Four neutrons in the 0g9/2 shell with an attraction in J = 8 pairs alone: bounds on the lowest I = 0 level

Four neutrons occupy one j = 9/2 orbit, a finite basis of 10 states. In MeV,
H = −n₈,
where n_J counts the pairs of angular momentum J = 0, 2, …, 8. The lowest level thus has as many J = 8 pairs as its quantum numbers permit. Bound E, the lowest of the two levels with total spin I = 0.

After allowing for any numerical error, bounds are rounded outwards (lower ones down, upper ones up), and the certificate's collected terms down. Gaps and percentages come from the printed numbers.

⟨H⟩ depends only on the mean n_J ≥ 0, so minimizing it under any conditions that every state obeys bounds E from below. There are 4·3/2 = 6 pairs, so E ≥ 6·(−1) = −6. Written as a sum over pairs, I² fixes X = 6 n₂ + 20 n₄ + 42 n₆ + 72 n₈ at I(I + 1) + 4·2·j(j + 1) = 198. These sum rules give −2.75, at n₀ = 13/4 and n₈ = 11/4.

The square of the rank-k multipole operator (k = 2, …, 9) can't be negative. Recoupled into pairs, it is G_k = 4 + 2 Σ R_k(J) n_J ≥ 0, with R_k(J) = −10{9/2 9/2 J; 9/2 9/2 k} (a 6j symbol). With v particles unpaired (the seniority), the quasi-spin Casimir gives n₀ = (4 − v)(8 − v)/20. The levels divide into 1 with v = 0 and 1 with v = 4, so n₀ ≤ 8/5.

Of these 9 inequalities the minimum violates five. Each step imposes the violated one that raises the bound most. Only the closest runners-up are named, and bounds come from the unrounded minima.
1. G₃ = 4 − (858 n₀ + 299 n₂ − 347 n₄ − 160 n₆ + 420 n₈)/429 is −5.19 there. Imposing G₃ ≥ 0 gives E ≥ −2.34, at n₂ ≈ 3.11, n₄ ≈ 0.558 and n₈ ≈ 2.34. In its place, G₉ (which was −2.5) would give −2.47, n₀ ≤ 8/5 would give −2.60 and G₅ (which was −3.8) would give −2.63.
Now all 9 hold. For a certificate, subtract the conditions with rounded multipliers, collect terms, and give all 6 pairs the lowest coefficient:
H ≥ H − 0.1355 G₃ + 0.01457 (X − 198)
≥ −3.427 + 0.271 n₀ + 0.181 n₂ + 0.181 n₄ + 0.561 n₆ + 0.181 n₈
≥ −3.427 + 6·0.181 ≥ −2.35. The unrounded certificate, which isn't printed, proves the stronger −2.34.
Leaving out one group at a time, the linear program falls to −2.60 without the odd-rank G_k, and can spare seniority or the even-rank G_k.

Trial states in this sector bound E from above. The one of seniority 0, with n_J ≈ 1.60, 0.50, 0.90, 1.30, 1.70, gives E ≤ −1.69. One of greatest G₂, with n_J ≈ 1.50, 0.33, 1.73, 0.47, 1.97, gives E ≤ −1.96. The best I = 0 vector in 18 determinants (30 ms), with n_J ≈ 1.35, 0.22, 2.28, 0.13, 2.02, gives E ≤ −2.0209. The best vector's excess of 0.3291 MeV over −2.35 comes from the certificate's terms (multiplier times value in the unrounded state), led by 0.1355·1.07 for G₃ (44%), 0.09·1.35 for n₀ (37%) and 0.38·0.134 for n₆ (15%). The other 4% is rounding.

For O of the form a†a†a† (T1) or a†a†a (T2), the three-body terms of O†O + OO† ≥ 0 cancel, which leaves 22 matrix conditions on the n_J, of size ≤ 5. Step 1 violates ten, above all T2 at rank 15/2. That one implies −133 n₀ − 75 n₂ + 133 n₄ + 115 n₆ − 9 n₈ ≥ 0, where step 1 has −180, and this cut alone gives −2.20. With all 22, a minimum (uncertified) has n_J ≈ 1.10, 0.68, 1.99, 0.20, 2.02.
conditions | E ≥ | gap | time
sum rules | −2.75 | 73% | <1 ms
linear program | −2.34 | 32% | <1 ms
+ T1 | −2.10 | 7.9% | 20 ms
+ T2 | −2.0233 | 0.24% | 40 ms
Gaps to the upper bound are shares of the 1 MeV spread of the pair energies. So −2.0233 ≤ E ≤ −2.0209 MeV, with the lower bound from the T2 row, whose own certificate isn't printed.

Nearby spins have these numbers of levels, two lower bounds and upper bound.
I | levels | linear program | + T1, T2 | E ≤
0 | 2 | −2.34 | −2.03 | −2.02
2 | 2 | −2.43 | −2.10 | −1.99
3 | 1 | −2.52 | −2.10 | −0.71
4 | 3 | −2.63 | −2.27 | −2.07
5 | 1 | −2.78 | −2.39 | −1.56
6 | 3 | −2.95 | −2.53 | −2.34
7 | 1 | −3.16 | −2.69 | −2.30
8 | 2 | −3.39 | −2.88 | −2.74
A further trial vector, of unrestricted spin, puts the ground state at or below −3.78. Run on all 11 possible spins, listed or not, the linear program leaves I = 10 or 12 for it, the least bound among the rest being −3.65 at I = 9. Adding T1 and T2 proves that I = 12, the least bound among the rest being −3.65 at I = 9, where only the linear program was run.